Casimir inequalities for a spin-1 Heisenberg strip with three sites and two octagons per cell

Each cell n ∈ ℤ has spins aₙ, bₙ and cₙ of length 1 (ħ = 1), and

H = Σₙ [−aₙ·bₙ − bₙ·cₙ₊₁ + aₙ·cₙ − cₙ·aₙ₊₂].

Bound the ground-state energy per cell, e, in exact rationals by adding angular momenta.

Bounds and percentage ranges are rounded outwards (lower ends down, upper ends up), but a fraction's decimal after ≈ is rounded to the nearest. The gap and percentages come from the printed bounds.

Averaged over n, let x = ⟨aₙ·bₙ + bₙ·cₙ₊₁⟩/2, y = ⟨aₙ·cₙ⟩ and z = ⟨cₙ·aₙ₊₂⟩, so that e = −2x + y − z. A block here is two groups of spins, with one coupling inside each and one between them. The pairs in a group of total length A add up to [A(A + 1) − Σs(s + 1)]/2, and groups of lengths A ≥ B have a scalar product in [−B(A + 1), AB]. A block's lowest level, averaged over its images under the lattice's symmetries, is a linear inequality on the means, and a linear program combines these.

Single bonds give x ≤ 1, y ≥ −2 and z ≤ 1, so e ≥ −2 − 2 − 1 = −5. Such blocks of three, four, five or six gain nothing in x, y and z alone.

Bring in the uncoupled p = ⟨cₙ·aₙ₊₁⟩, q = ⟨aₙ·aₙ₊₁ + cₙ·cₙ₊₁⟩/2 and r = ⟨aₙ·cₙ₊₁⟩, which must cancel in the end:
- With a₁ + c₂ of length 0, 1 or 2, −2 b₁·(a₁ + c₂) + a₁·c₂ is at least 0 − 2 = −2, −2 − 1 = −3 or −4 + 1 = −3, so −4x + r ≥ −3.
- With a₂ + c₂ of length 0, 1 or 2, (c₁ + a₃)·(a₂ + c₂) + 3 a₂·c₂ is at least 0 − 6 = −6, −3 − 3 = −6 or −6 + 3 = −3, so 3y + 2p + 2q ≥ −6.
- With a₁ + c₁ of length 0, 1 or 2, −c₂·(a₁ + c₁) + a₁·c₁ is at least 0 − 2 = −2, −1 − 1 = −2 or −2 + 1 = −1, so y − q − r ≥ −2.
- With a₂ + a₃ of length 0, 1 or 2, −2 c₁·(a₂ + a₃) + a₂·a₃ is at least 0 − 2 = −2, −2 − 1 = −3 or −4 + 1 = −3, so −2z − 2p + q ≥ −3.
Then e = (1/2)(−4x + r) + (1/6)(3y + 2p + 2q) + (1/2)(y − q − r) − (2/3)z + (1/6)(−2z − 2p + q) ≥ −3/2 − 1 − 1 − 2/3 − 1/2 = −14/3 ≈ −4.6667. An optimal point is x = 1, y = −5/3, z = 1, p = 1/6, q = −2/3, r = 1.

All two-group blocks of up to six among nine consecutive spins (ordered a₁, b₁, c₁, a₂, …), with 17 unknowns, give e ≥ −302/65 ≈ −4.6462 from 11 inequalities, a separate certificate that is not printed. The uncoupled p, q and r were picked with hindsight, by trying subsets of the means in this program's certificate.

From above, take products of blocks in which two groups at full length are coupled to their least total spin. The projection theorem gives the moments, and a bond between blocks has their product. Periods of 1, 2 and 3 cells were searched.
- Single spins, repeated every three cells: point a₁, b₁, c₂ up and c₁, a₂, b₂, a₃, b₃, c₃ down. Then x = 1, y = (−2×1 + 1)/3 = −1/3 and z = 1, so e ≤ −10/3 ≈ −3.3333.
- Pairs: nothing lower was found.
- Up to five spins: nothing lower was found.

Numerically, locally translation-invariant density matrices on 7 spins certify e ≥ −4.139 (0.5 s for the best cluster tried), and a matrix-product state of bond dimension 32 certifies e ≤ −3.953 (4 s). The gap between the rational bounds −302/65 (from all two-group blocks) and −10/3 is 1.31, about 33% of |e| ≈ 3.953. By the numerical bounds, the rational lower bound's own error is 38 to 53% of that gap.

The matrix-product state has x = 0.9074, y = −1.2864, z = 0.8519, p = −0.0895, q = −0.3695 and r = 0.6848 (uncertified). Its excess over −14/3, which includes its own error, is the sum of each inequality's slack times its multiplier:

inequality | slack | multiplier | product
−4x + r ≥ −3 | 0.0552 | 1/2 | 0.0276
3y + 2p + 2q ≥ −6 | 1.2228 | 1/6 | 0.2038
y − q − r ≥ −2 | 0.3983 | 1/2 | 0.1992
z ≤ 1 | 0.1481 | 2/3 | 0.0987
−2z − 2p + q ≥ −3 | 1.1057 | 1/6 | 0.1843

These products, from the rounded means, add up to 0.7136.